Closed-form bounds for a benzenoid C₃₃H₁₉ radical of eight rings in the Hubbard model

The molecule is C₃₃H₁₉, with the SMILES [CH]1C=CC=C2C=CC3=C4C(=CC=C5C=C6C(=CC7=CC=CC8=CC=CC6=C87)C=C54)C=CC3=C12. Its 33 carbons, numbered in that order, have one π orbital each, and the 40 bonds are 1–2–…–27, 28–29, 30–31–32–33, 1–33, 5–33, 8–32, 9–29, 10–30, 13–29, 15–26, 16–28, 18–27 and 22–27. The Hamiltonian is H = −t Σ hᵢⱼ + U Σ nᵢ↑nᵢ↓, where hᵢⱼ = Σσ (c†ᵢσ cⱼσ + h.c.) hops along a bond. Here t = 1 and U = 1, so energies are in units of t.

We bracket E₀, the lowest energy of this finite lattice model with 33 π electrons, from the bond graph and its spectrum. Working figures are rounded, while bounds come from interval arithmetic.

Bounds are rounded outwards (lower ones down, upper ones up), and working figures to the nearest. Gaps and percentages come from the printed bounds.

The graph is bipartite, with the 17 atoms 1, 3, 5, 7, 9, 11, 13, 15, 17, 19, 21, 23, 25, 27, 28, 30 and 32 on one sublattice and 16 on the other, so by Lieb's theorem the ground state has spin 1/2. Its adjacency matrix A has one zero eigenvalue, and the others are ±x, where y = x² solves y¹⁶ − 40y¹⁵ + 719y¹⁴ − … + 6005 = 0. So x = 2.5878, 2.4801, 2.2621, 1.9915, 1.7621, 1.7125, 1.5738, 1.3918, 1.3678, 1.1793, 1.0940, 1, 0.9082, 0.8633, 0.5682 and 0.5157. Dropping the repulsion gives E₀ ≥ −2Σx ≥ −46.517.

At half filling the repulsion equals 0.5Σ(nᵢ − 1)². Give each atom all of its repulsion and half of each hop. Its d neighbours act as one orbital with hopping √d/2, so that star's lowest energy is 0.25 − √(0.0625 + d). With 19 of degree 2 and 14 of degree 3, E₀ ≥ −19×1.1862 − 14×1.5000 = −43.5378.

Langer and Mattis's bound splits H − 8.25 by spin, into two copies of Tσ + 0.25Σsᵢ(nᵢσ − ½), where Tσ is one spin's hopping and sᵢ = 2nᵢ,−σ − 1 = ±1 is conserved. With s the diagonal matrix of those signs, each is at least −½tr√(A² + 0.0625 − 0.25(As + sA)). Changing sign on one sublattice reverses only the last term, so by concavity it can be dropped:
E₀ ≥ 8.25 − tr√(A² + 0.0625) ≈ 8.25 − 2(2.5998 + 2.4927 + 2.2759 + 2.0071 + 1.7797 + 1.7307 + 1.5935 + 1.4141 + 1.3905 + 1.2055 + 1.1222 + 1.0308 + 0.9420 + 0.8988 + 0.6208 + 0.5731) − 0.25 = −39.3544, and the certified bound is E₀ ≥ −39.355.

Counting closed walks avoids the eigenvalues. From tr A² = 80, Jensen's inequality gives E₀ ≥ 8.25 − 33√(80/33 + 0.0625) ≥ −43.790. The graph has 40 bonds, 61 two-bond paths, 94 three-bond paths, 14 three-armed stars and eight 6-cycles, so tr A⁴ = 2×40 + 4×61 = 324 and tr A⁶ = 2×40 + 12×61 + 6×94 + 12×14 + 12×8 = 1640. The Gauss rule with these moments of y = x² has nodes at the roots of 1073y² − 7050y + 6556, 1.1213 and 5.4491, with weights 23.0648 and 9.9352. It can only overestimate √(y + 0.0625), whose fourth derivative is negative, so E₀ ≥ −40.170, which recovers 82% of the 4.435 that Jensen lost.

For upper bounds, let the two spins fill the negative levels of −A with opposite staggered potentials ±Δ. At Δ = 0.05, with ω = √(x² + Δ²), each eigenvalue ±x contributes −x²/ω to the hopping energy and Δ/ω to the total staggered moment.

x | eigenvalues | ω | x²/ω | Δ/ω
2.5878 | 2 | 2.588 | 2.588 | 0.019
2.4801 | 2 | 2.481 | 2.479 | 0.020
2.2621 | 2 | 2.263 | 2.261 | 0.022
1.9915 | 2 | 1.992 | 1.991 | 0.025
1.7621 | 2 | 1.763 | 1.761 | 0.028
1.7125 | 2 | 1.713 | 1.712 | 0.029
1.5738 | 2 | 1.575 | 1.573 | 0.032
1.3918 | 2 | 1.393 | 1.391 | 0.036
1.3678 | 2 | 1.369 | 1.367 | 0.037
1.1793 | 2 | 1.180 | 1.179 | 0.042
1.0940 | 2 | 1.095 | 1.093 | 0.046
1.0000 | 2 | 1.001 | 0.999 | 0.050
0.9082 | 2 | 0.910 | 0.906 | 0.055
0.8633 | 2 | 0.865 | 0.862 | 0.058
0.5682 | 2 | 0.570 | 0.566 | 0.088
0.5157 | 2 | 0.518 | 0.513 | 0.097
0.0000 | 1 | 0.050 | 0.000 | 1.000

The hopping energy is −46.482, and the moment per atom is m = 0.0718. Each atom's double occupancy is (1 − mᵢ²)/4, and uneven moments only lower the total, so this spin-density wave's repulsion is at most 8.25(1 − m²) ≈ 8.207, and E₀ ≤ −38.274. A self-consistent unrestricted determinant reaches −38.312, with |n↑ − n↓| = 0.32 (17), 0.20 (19, 21), 0.13 (28), 0.11 (23, 25), 0.05 (11, 13, 15, 20), 0.04 (18), 0.03 (14, 16, 22, 24, 26), 0.02 (9, 27, 29), 0.01 (10, 12, 30, 31, 32), 0.004 (7, 8), 0.003 (6), 0.002 (1, 3, 5) and 0.001 (2, 4, 33) on the atoms in brackets.

A product of singlets puts the six-electron ground state on the hexagons {1, 2, 3, 4, 5, 33}, {8, 9, 10, 30, 31, 32}, {13, 14, 15, 16, 28, 29} and {18, 19, 20, 21, 22, 27} (at most −6.6011 each) and the two-electron one on 6–7, 11–12, 23–24 and 25–26 (0.5 − √4.25 = −1.5616 each), and leaves one electron on atom 17. The other 12 bonds average to zero, so E₀ ≤ −32.650.

With the unrestricted determinant, −39.355 ≤ E₀ ≤ −38.312, a gap of 2.7% of that state's binding energy from separate atoms. The ground state is also a trial state at any other U′, with energy E₀ + (U′ − 1)D, where D = Σ⟨nᵢ↑nᵢ↓⟩. Langer and Mattis's bound is −46.517 at U′ = 0 and −31.334 at U′ = 2.5, so (−31.334 + 38.312)/1.5 ≤ D ≤ (−38.312 + 46.517)/1. The mean double occupancy D/33 therefore lies between 0.140 and 0.249.